Frustrating spins 1 on a triangulated polyhedron with 9 vertices

All 9 sites have spin s = 1. H = Σ J Sᵢ·Sⱼ over 21 bonds:
J = 1 on 1–4, 1–5, 2–5, 2–6, 3–4, 3–6, 4–7, 4–8, 5–8, 5–9, 6–7, 6–9
J = x on 1–2, 1–3, 2–3, 4–5, 4–6, 5–6, 7–8, 7–9, 8–9
As x rises from 0, bound the first point x* at which the ground state's total spin changes.

Bounds are rounded outwards (lower ones down, upper ones up), and the intercepts and slopes of the states' lines are rounded up. Percentages come from the printed bounds.

Write H = A + xB. For x ≤ 0, Lieb–Mattis applies to the sublattices {1,2,3,7,8,9} and {4,5,6}, of spins 6×1 = 6 and 3×1 = 3, so S = 3. Let E be the lowest energy with S = 3, and F that of the other 9 sectors. Certified diagonalization (0.6 s) gives, at x = 0:
S | multiplets | energy ≥ | slope ⟨B⟩ ≤
0 | 232 | −9.964 | −0.733
1 | 603 | −11.441 | 2.129
2 | 750 | −13.085 | 4.993
3 | 672 | −14.748 | 8.287
4 | 468 | −11.931 | 8.406
5 | 258 | −8.426 | 8.567
6 | 111 | −4.261 | 8.706
The 3 sectors left out have energy ≥ 0.548.

Split B into solvable pieces, with S(…) summing spins:
  0.5 S(1,2,3)² ≥ 0; likewise S(7,8,9)²
  0.5 S(4,5,6)² ≥ 0
Subtract the squares' s(s+1) terms, 4.5×2 = 9. So B ≥ −9. By Weyl, F ≥ −13.085 − 9x while E's state at x = 0 gives E ≤ −14.747 + 8.287x, so x* ≥ 1.662/17.287 ≥ 0.0961.

E and F are concave, so they lie above their chords and below their states' lines ⟨A⟩ + x⟨B⟩. The spin holds while one of E's lines is under F's chords, and has changed once one of F's lines is under E's chords. A coarse scan first finds the spin changed at x = 0.5, so start there.
x = 0.5: E ≥ −10.927 with line −14.141 + 6.431x, and F ≥ −11.508 (S = 0) with line −8.913 − 5.188x.
  −14.747 + 8.287x minus F's chord is −1.662 at 0 and 0.9045 at 0.5, so x* ≥ 0.5×1.662/2.5665 ≥ 0.32.
  −8.913 − 5.188x minus E's chord is 5.835 at 0 and −0.58 at 0.5, so x* ≤ 0.5×5.835/6.415 ≤ 0.46.
x = 0.4: E ≥ −11.609 with line −14.467 + 7.148x, and F ≥ −11.339 (S = 2) with line −12.663 + 3.312x.
  [0, 0.4] is safe: at worst, at 0.4, −11.607 < −11.339.
  −14.467 + 7.148x minus F's chord is −0.2688 at 0.4 and 0.615 at 0.5, so x* ≥ 0.4 + 0.1×0.2688/0.8838 ≥ 0.430.
  −8.913 − 5.188x minus E's chord is 0.6208 at 0.4 and −0.58 at 0.5, so x* ≤ 0.4 + 0.1×0.6208/1.2008 ≤ 0.452.
x = 0.46: E ≥ −11.1906 with line −14.3001 + 6.76x, and F ≥ −11.3047 (S = 0) with line −9.0191 − 4.9684x.
  −14.3001 + 6.76x minus F's chord is −0.2571 at 0.4 and 0.1142 at 0.46, so x* ≥ 0.4 + 0.06×0.2571/0.3713 ≥ 0.4415.
  −9.0191 − 4.9684x minus E's chord is 0.60254 at 0.4 and −0.113964 at 0.46, so x* ≤ 0.4 + 0.06×0.60254/0.716504 ≤ 0.4505.
x = 0.445: E ≥ −11.2928 with line −14.3488 + 6.8676x, and F ≥ −11.2309 (S = 0) with line −9.0606 − 4.8767x.
  [0.4, 0.445] is safe: at worst, at 0.445, −11.292 < −11.231.
  −14.3488 + 6.8676x minus F's chord is −0.061818 at 0.445 and 0.114996 at 0.46, so x* ≥ 0.445 + 0.015×0.061818/0.176814 ≥ 0.4502.
  −9.0606 − 4.8767x minus E's chord is 0.0620685 at 0.445 and −0.113282 at 0.46, so x* ≤ 0.445 + 0.015×0.0620685/0.1753505 ≤ 0.4504.

So 0.4502 ≤ x* ≤ 0.4504. The width is 0.044% of the lower end, and Weyl's bound reached 21% of that end. To first order in x, S = 2 would cross at (−13.085 + 14.748)/(8.287 − 4.993) ≈ 0.505. Classical spins start to cant near 0.423. Further diagonalization finds a ground state with S = 0 at x = 0.452, 0.5, 1, 1.5, 2, 3, 5 and 10.